Weighted clusters for the spin-1/2 XY model on the square-octagon lattice, J = (1, 1), Δ = 0

Spins 1/2 sit on the infinite square-octagon lattice (4.8²). Its 2D cell has four sites (A1 to A4), and A4(0,−1) is A4 shifted by (0,−1) cells. Each cell's six bonds form two symmetry classes:
class 1, J₁ = 1: A1–A2, A1–A3, A2–A4, A3–A4 (making squares)
class 2, J₂ = 1: A1–A4(0,−1), A2–A3(1,0) (making dimers)
H = Σ J (SˣᵢSˣⱼ + SʸᵢSʸⱼ + Δ SᶻᵢSᶻⱼ) counts each bond once, with Δ = 0 and ħ = 1. Bound the ground-state energy per site, e.

Bounds are rounded outwards (lower ones down, upper ones up). Unless stated otherwise, gaps and percentages come from the printed numbers.

Let t₁, t₂ be the means of ⟨SˣSˣ + SʸSʸ⟩ over each class and z₁, z₂ those of ⟨SᶻSᶻ⟩ over each class. Then e = t₁ + 0.5 t₂. One bond splits by its total Sᶻ, with levels −0.5, 0.5, 0. Term by term, e ≥ −(3/2) × 0.5 = −0.7500.

Any state bounds e from above. These repeat a unit along the given cell vectors, perhaps with commuting or disjoint gates on top, so that interval arithmetic can evaluate them on the infinite lattice.
optimized unit | repeated by | e ≤
eight unentangled spins | (1,1) (1,−1) | −0.375 + 10⁻⁶
eight spins with 12 commuting gates exp(−iθSᶻSᶻ), one a bond, in local axes | (1,1) (1,−1) | −0.4180
one 16-site cluster | (2,0) (0,2) | −0.4185
one 16-site cluster joined by four 4-site gates | (2,0) (0,2) | −0.4260

For Anderson's cluster bound, spread one cell's total couplings, 4 for t₁, 2 for t₂, 0 for z₁ and 0 for z₂, over the matching terms in a cluster, to make an operator W. Averaged over its symmetry copies, ⟨W⟩ = 4e in the ground state, so e ≥ λ/4 for its lowest eigenvalue λ. The weights can be tuned, and other terms added with weights that cancel over equivalent places, since neither changes that average. These are six of 44 clusters tried with tuned weights, each the best trade-off of bound and simplicity in its size range, except III, picked as a weaker contrast:
I, A1 with its three neighbours and one further site: A1, A4(0,−1), A2, A3, A4
II, A1 with its three neighbours and three further sites: A1, A4(0,−1), A2, A3, A4, A2(−1,0), A3(1,0)
III, an octagon: A1, A2, A3(1,0), A1(1,0), A4(1,−1), A3(1,−1), A2(0,−1), A4(0,−1)
IV, A1 with its three neighbours and five further sites: A1, A4(0,−1), A2, A3, A4, A2(−1,0), A3(1,0), A2(0,−1), A3(0,−1)
V, a class-2 bond with its four neighbours and six further sites: A1, A4(0,−1), A2, A3, A2(0,−1), A3(0,−1), A4, A1(0,−1), A2(−1,0), A3(1,0), A2(−1,−1), A3(1,−1)
VI, a class-2 bond with its four neighbours and eight further sites: A1, A4(0,−1), A2, A3, A2(0,−1), A3(0,−1), A4, A1(0,−1), A1(0,1), A4(0,−2), A2(−1,0), A3(1,0), A2(−1,−1), A3(1,−1)

The table has certified lower bounds on e, with the number of free weights in brackets. The gap is from a row's best bound to the best trial state's energy, relative to that energy's magnitude, 0.4260.
cluster | sites | bonds by class | equal weights | tuned weights | added pair terms | added four-site terms | gap | seconds
I | 5 | 4+1 | −0.4948 | −0.4764 (2) | −0.4691 (4) | −0.4680 (6) | 9.9% | 0.1
II | 7 | 4+3 | −0.4591 | −0.4560 (4) | −0.4545 (12) | −0.4545 (89) | 6.7% | 0.4
III | 8 | 4+4 | −0.5340 | none free | none free | none free | 25% | 0.1
IV | 9 | 6+3 | −0.4611 | −0.4489 (6) | −0.4465 (18) | not run | 4.8% | 0.5
V | 12 | 8+5 | −0.4561 | −0.4438 (4) | −0.4411 (14) | not run | 3.5% | 2
VI | 14 | 8+7 | −0.4488 | −0.4417 (6) | −0.4379 (24) | not run | 2.8% | 8
On VI, tuned weights close 31% of the gap from −0.4488 and added pair terms 17%. The 7 sites of II beat the 8 of III by 0.0795.

Number the sites of V from 1 to 12. Each row's terms share its weight evenly.
for | terms | equal weight | mean in a ground state of that W | tuned weight
t₁ | 1–3, 1–4, 2–5, 2–6 | 2 | −0.290 | 3.8
t₁ | 3–7, 4–7, 5–8, 6–8 | 2 | −0.309 | 0.2
t₂ | 1–2 | 0.4 | −0.236 | 1.3
t₂ | 3–10, 4–9, 5–12, 6–11 | 1.6 | −0.331 | 0.7
z₁ | 1–3, 1–4, 2–5, 2–6 | 0 | −0.063 | −0.9
z₁ | 3–7, 4–7, 5–8, 6–8 | 0 | −0.077 | 0.9
z₂ | 1–2 | 0 | −0.043 | −0.2
z₂ | 3–10, 4–9, 5–12, 6–11 | 0 | −0.092 | 0.2
Equal weights let t₂ be −0.331 on 3–10 but −0.236 on the equivalent 1–2. Tuning gives these two terms the weights 0.18 and 1.3, and both means become −0.288 in a mixture of the tuned W's lowest states. For total Sᶻ = 0, 1, 2, 3, 4, W's lowest levels are −1.7750, −1.7641, −1.7249, −1.5961, −1.3455, and no other sector goes below the least of them. With these rounded weights, interval Cholesky factorization proves W ≥ −1.7750, so e ≥ −0.4438.

That optimum still tells apart operators that the lattice makes equivalent. Added terms equalize the sets (a), (b) and (c) in turn, each the best of up to four tried, using five of the ten further free weights.
set | added terms | mean just before its turn | weight
(a) | SˣSˣ + SʸSʸ on 1–5, 1–6, 2–3, 2–4 | 0.229 | −0.73
(a) | SˣSˣ + SʸSʸ on 1–9, 1–10, 2–11, 2–12 | 0.229 | −0.04
(a) | SˣSˣ + SʸSʸ on 7–9, 7–10, 8–11, 8–12 | 0.249 | 0.77
(b) | Sᶻ₁Sᶻ₅, Sᶻ₁Sᶻ₆, Sᶻ₂Sᶻ₃, Sᶻ₂Sᶻ₄ | −0.008 | −0.25
(b) | Sᶻ₁Sᶻ₉, Sᶻ₁Sᶻ₁₀, Sᶻ₂Sᶻ₁₁, Sᶻ₂Sᶻ₁₂ | −0.006 | −0.1
(b) | Sᶻ₈Sᶻ₁₁, Sᶻ₈Sᶻ₁₂, Sᶻ₇Sᶻ₉, Sᶻ₇Sᶻ₁₀ | 0.007 | 0.35
(c) | SˣSˣ + SʸSʸ on 3–5, 4–6 | −0.224 | 0.06
(c) | SˣSˣ + SʸSʸ on 9–11, 10–12 | −0.289 | −0.06
The eight earlier weights are now 2.73, 1.27, 0.55, 1.45, 0.12, −0.12, 0.38, −0.38. With this rounding, W ≥ −1.7661, so e ≥ −0.4416, a gain of 0.0022. With unrounded weights, the three steps bring 45%, 37% and 18% of the gain. The table's −0.4411 comes from a separate certificate, with all 14 free weights tuned to seven decimals.

The best lower bound is the table's entry for VI with added pair terms, whose certificate isn't printed. So −0.4379 ≤ e ≤ −0.4260, which is 0.0510 to 0.0629 below the unentangled state's −0.375. Quantum Monte Carlo on 1024 sites at temperature 1/40 gives an uncertified −0.4287 ± 0.0001, 77% of the way from the lower bound to the upper.
uncertified mean | optimum of cluster VI | best trial state | difference × coefficient in e
t₁ | −0.2952 | −0.2906 | 0.0046
t₂ | −0.2852 | −0.2709 | 0.0072
z₁ | −0.0644 | −0.0609 | 0.0000
z₂ | −0.0600 | −0.0544 | 0.0000
The last column adds up to 0.0118, which differs from cluster VI's gap of 0.0119 owing to rounding.

Retuning cluster V, without added terms, at other values of Δ gives these bounds, beside its uncertified means:
Δ | e ≥ | t₁ | t₂ | z₁ | z₂
−0.6 | −0.3949 | −0.29 | −0.29 | −0.04 | −0.04
−0.4 | −0.4087 | −0.29 | −0.29 | −0.05 | −0.05
−0.2 | −0.4250 | −0.30 | −0.29 | −0.06 | −0.06
0.2 | −0.4651 | −0.30 | −0.29 | −0.08 | −0.07
0.4 | −0.4893 | −0.30 | −0.28 | −0.09 | −0.08
0.8 | −0.5479 | −0.28 | −0.26 | −0.12 | −0.10
Used as a trial state at another Δ, the original ground state has energy e + (z₁ + 0.5 z₂)(Δ), which can't be below that row's bound. Since e ≤ −0.4260, Δ = 0.8 gives z₁ + 0.5 z₂ ≥ (−0.5479 + 0.4260)/0.8 ≥ −0.153 and Δ = −0.6 gives z₁ + 0.5 z₂ ≤ (−0.3949 + 0.4260)/(−0.6) ≤ −0.051.